Metropolis dynamics of a binary source with two bits of memory

A doubly infinite stationary sequence of bits continues with a 1 after 00, 01, 10 and 11 with probabilities 1/2, 1/3, 3/4 and 2/3. Each site flips at the rate min(1, new probability/old probability). Bound the generator's gap Δ in equilibrium.

All bounds are rounded outwards (lower ones down, upper ones up), and the certificate's g − Σa is rounded down. The percentage width comes from the printed bounds, as does the percentage after “at least”, which is rounded down.

Minus the generator is H = Σhᵢ, where hᵢ flips site i (the dot), and is a projector times the sum g of its two rates:
context | 0 → 1 | 1 → 0 | g
00·00 | 2/3 | 1 | 5/3
00·01 10·00 | 1 | 1/2 | 3/2
00·10 01·00 | 1/3 | 1 | 4/3
00·11 11·00 | 1 | 3/4 | 7/4
01·01 10·10 | 1 | 1 | 2
01·10 | 2/9 | 1 | 11/9
01·11 11·10 | 8/9 | 1 | 17/9
10·01 | 1 | 1/6 | 7/6
10·11 11·01 | 1 | 1/4 | 5/4
11·11 | 1 | 9/32 | 41/32

Path coupling gives Δ ≥ κ if a one-site difference between two copies always heals faster, by κ, than it spreads. It spreads to a neighbour at the difference of that neighbour's two flip rates. The worst contexts, one for each net rate:
context | healing rate | spreading rates at offsets −2,−1,1,2 | net
0101·1010 | 11/9 | 2/3, 1/12, 1/12, 2/3 | −5/18
0010·1111 | 5/4 | 1/2, 1/9, 1/4, 23/32 | −95/288
0001·1010 | 11/9 | 2/3, 1/4, 1/12, 2/3 | −4/9
0100·1010 | 4/3 | 2/3, 0, 1/2, 2/3 | −1/2
0001·1000 | 11/9 | 2/3, 1/4, 1/4, 2/3 | −11/18
So it fails.

On 2 free sites (in parentheses) between fixed ones, the slowest blocks of H are
00(00,01,10,11)10 (and 1 more with this spectrum): [[48,−12,−36,0], [−36,72,0,−36], [−18,0,26,−8], [0,−27,−36,63]]/36, characteristic polynomial x(216x³ − 1254x² + 2239x − 1258), eigenvalues 0, 1.22, 1.59, 2.99
01(00,01,10,11)01 (and 1 more with this spectrum): [[48,−36,−12,0], [−6,14,0,−8], [−36,0,72,−36], [0,−36,−9,45]]/36, characteristic polynomial x(216x³ − 1074x² + 1651x − 806), eigenvalues 0, 1.13, 1.30, 2.54
10(00,01,10,11)11 (and 1 more with this spectrum): [[72,−36,−36,0], [−27,63,0,−36], [−6,0,38,−32], [0,−9,−36,45]]/36, characteristic polynomial x(288x³ − 1744x² + 3286x − 1927), eigenvalues 0, 1.19, 1.88, 2.98
11(00,01,10,11)11: [[64,−32,−32,0], [−8,40,0,−32], [−8,0,40,−32], [0,−9,−9,18]]/32, characteristic polynomial x(4x − 5)(64x² − 244x + 209), eigenvalues 0, 5/4, (61 − √377)/32, (61 + √377)/32

On 3 free sites, the slowest blocks of H are
01(000,001,010,011,100,101,110,111)10: [[480,−96,−288,0,−96,0,0,0], [−288,864,0,−288,0,−288,0,0], [−48,0,176,−64,0,0,−64,0], [0,−72,−288,616,0,0,0,−256], [−288,0,0,0,864,−288,−288,0], [0,−288,0,0,−288,864,0,−288], [0,0,−288,0,−72,0,616,−256], [0,0,0,−288,0,−81,−288,657]]/288, eigenvalues 0, 0.967, 1.25, 1.91, 2.33, …
10(000,001,010,011,100,101,110,111)01: [[96,−36,−24,0,−36,0,0,0], [−18,66,0,−12,0,−36,0,0], [−36,0,108,−36,0,0,−36,0], [0,−36,−36,108,0,0,0,−36], [−18,0,0,0,66,−36,−12,0], [0,−6,0,0,−6,20,0,−8], [0,0,−36,0,−36,0,108,−36], [0,0,0,−9,0,−36,−9,54]]/36, characteristic polynomial x(6x² − 29x + 31)(324x⁵ − 4068x⁴ + 18873x³ − 40354x² + 39609x − 14300), eigenvalues 0, 0.932, 1.35, (29 − √97)/12, 2.33, …

A short certificate, checked exactly, is M = 0.5{h₁,h₂} + 0.5{h₂,h₃} + {h₁,h₃} + ΣᵢΣ_P aᵢ(P) g(P) Pᵢ ≥ 0, where h = Σg(P) P, with one projector P for each context:
context | g | a₁, a₂, a₃ | g − Σa
00·00 | 5/3 | 0.47, 0.3, 0.46 | 0.436
00·01 | 3/2 | 0.53, 0.16, 0.38 | 0.43
00·10 | 4/3 | 0.6, 0.08, 0.22 | 0.433
00·11 | 7/4 | 0.8, 0.2, 0.32 | 0.43
01·00 | 4/3 | 0.2, 0.08, 0.62 | 0.433
01·01 | 2 | 0.6, 0.23, 0.74 | 0.43
01·10 | 11/9 | 0.35, 0.07, 0.37 | 0.432
01·11 | 17/9 | 0.71, 0.1, 0.64 | 0.438
10·00 | 3/2 | 0.38, 0.16, 0.53 | 0.43
10·01 | 7/6 | 0.3, 0.12, 0.31 | 0.436
10·10 | 2 | 0.75, 0.23, 0.59 | 0.43
10·11 | 5/4 | 0.4, 0.06, 0.36 | 0.43
11·00 | 7/4 | 0.32, 0.2, 0.8 | 0.43
11·01 | 5/4 | 0.38, 0.06, 0.38 | 0.43
11·10 | 17/9 | 0.65, 0.1, 0.7 | 0.438
11·11 | 41/32 | 0.4, 0.03, 0.42 | 0.43125
The anticommutators have total weight 1 at each distance up to 2, as in H², and farther terms commute and have products ≥ 0. So the translates of M add up to at most H² − 0.43H, and Δ ≥ 0.43.

The transfer matrix on 00, 01, 10, 11 is [[6,6,0,0], [0,0,8,4], [3,9,0,0], [0,0,4,8]]/12. From (2x − 1)(x − 1)(6x² + 2x − 1) = 0 its top eigenvalue is 1, with left vector (1, 2, 2, 2) and right (1, 1, 1, 1). So P(000) = 1/14, P(001) = 1/14, P(010) = 4/21, P(011) = 2/21, P(100) = 1/14, P(101) = 3/14, P(110) = 2/21, P(111) = 4/21.

Upper bounds. A test function Σₓe^(ikx)uₓ gives Δ ≤ f/S, its Dirichlet form over its variance, per site. Below, [w] is 1 where the string w occurs and 0 elsewhere. For u = [0] at k = π, f sums probability × rate × |change|² over one direction of each move that contributes: 0(1→0)10 2/63 × 1 × 1; 00(1→0)00 1/84 × 1 × 1; 00(1→0)01 1/28 × 1/2 × 1; 00(1→0)11 1/63 × 3/4 × 1; 10(1→0)00 1/28 × 1/2 × 1; 10(1→0)01 3/28 × 1/6 × 1; 10(1→0)11 1/21 × 1/4 × 1; 01(1→0) 2/21 × 1 × 1; 11(1→0)00 1/63 × 3/4 × 1; 11(1→0)01 1/21 × 1/4 × 1; 11(1→0)10 8/189 × 1 × 1; 11(1→0)11 16/189 × 9/32 × 1. S is the Fourier sum of the covariances at all distances. The best few distinct bounds from each length of string, with k the best multiple of π/2 or π/3 for each u:
u | mean | covariance at distance 0, 1, … | k | S | f | Δ ≤
[0] | 3/7 | 12/49, −2/49, 23/294 | π | 40/63 | 463/1512 | 463/960
[01] | 2/7 | 10/49, −4/49, 3/49 | π | 2/3 | 631/1512 | 0.626
[11] | 2/7 | 10/49, 16/147, 20/441 | 0 | 30/49 | 17/27 | 833/810
[010] | 4/21 | 68/441, −16/441, 26/441 | π | 268/567 | 451/1512 | 0.632
[101] | 3/14 | 33/196, −9/196, 3/49 | π | 15/28 | 233/756 | 233/405
[0101] | 1/7 | 6/49, −1/49, 5/98, −1/49 | π | 8/21 | 25/84 | 25/32
Optimizing u on 3, 4, 5, 7, 9 sites (4, 8, 16, 64, 256 parameters, 0.5 s) gives Δ ≤ 0.482, 0.482, 0.4761, 0.4756, 0.4756 at k = π.

Lower bounds. Let εₘ be the least nonzero level of m consecutive terms with the worst fixed boundary. Terms more than 2 apart commute, so their products are ≥ 0, and ‖h‖ ≤ 2. Squaring the block and adding its translates, as Knabe did, then gives Δ ≥ (mεₘ − 2² × 2)/(m − 2), which no length below makes positive. More flexibly, a semidefinite program makes Σᵢⱼhᵢhⱼ/(m − |i − j|) − γΣhᵢ/m + Y⊗1 − 1⊗Y ≥ 0 on the block, where Y acts on the excited states of m − 1 terms, within each class of strings that they connect. Over all translates Y cancels and only distant products are missing, so H² ≥ γH and Δ ≥ γ.
m | largest matrix | εₘ ≥ | that boundary | unknowns in Y | γ | seconds
3 | 8 | 0.9317 | 10…01 | 96 | 0.443 | 0.07
4 | 16 | 0.8365 | 00…00 | 448 | 0.448 | 0.1
5 | 32 | 0.7353 | 00…00 | 1920 | 0.4702 | 2
6 | 64 | 0.6796 | 00…00 | – | not run | 0.04
7 | 128 | 0.6363 | 00…00 | – | not run | 0.1
8 | 256 | 0.6091 | 00…00 | – | not run | 0.5

What mattered at m = 5. Each version of that inequality is limited by a worst block state (uncertified), whose products at distance 0, 1, … add up to about the best γ, in units of its energy. With Y = 0 it has 17, 16, 34, 16, 17% of its energy on successive terms, whereas Y forces equal shares.
version | % of its energy in the leading contexts | products by distance | γ
Y = 0 | 00·00: 19, 00·01: 13, 10·00: 13, 01·10: 9, the rest: 46 | 1.548, −0.324, −0.916, 0.003, 0.006 | 0.317
no products beyond distance 2 | 01·10: 14, 11·11: 11, 01·11: 9, 11·10: 9, the rest: 57 | 1.509, −0.224, −0.836 | 0.448
full | 01·10: 11, 01·11: 11, 11·10: 11, 11·11: 10, the rest: 57 | 1.548, −0.230, −0.860, 0.002, 0.011 | 0.4702

So 0.4702 ≤ Δ ≤ 0.4756, a width of 1.1% of the upper bound. The level ε₈ exceeds Δ by at least 28%.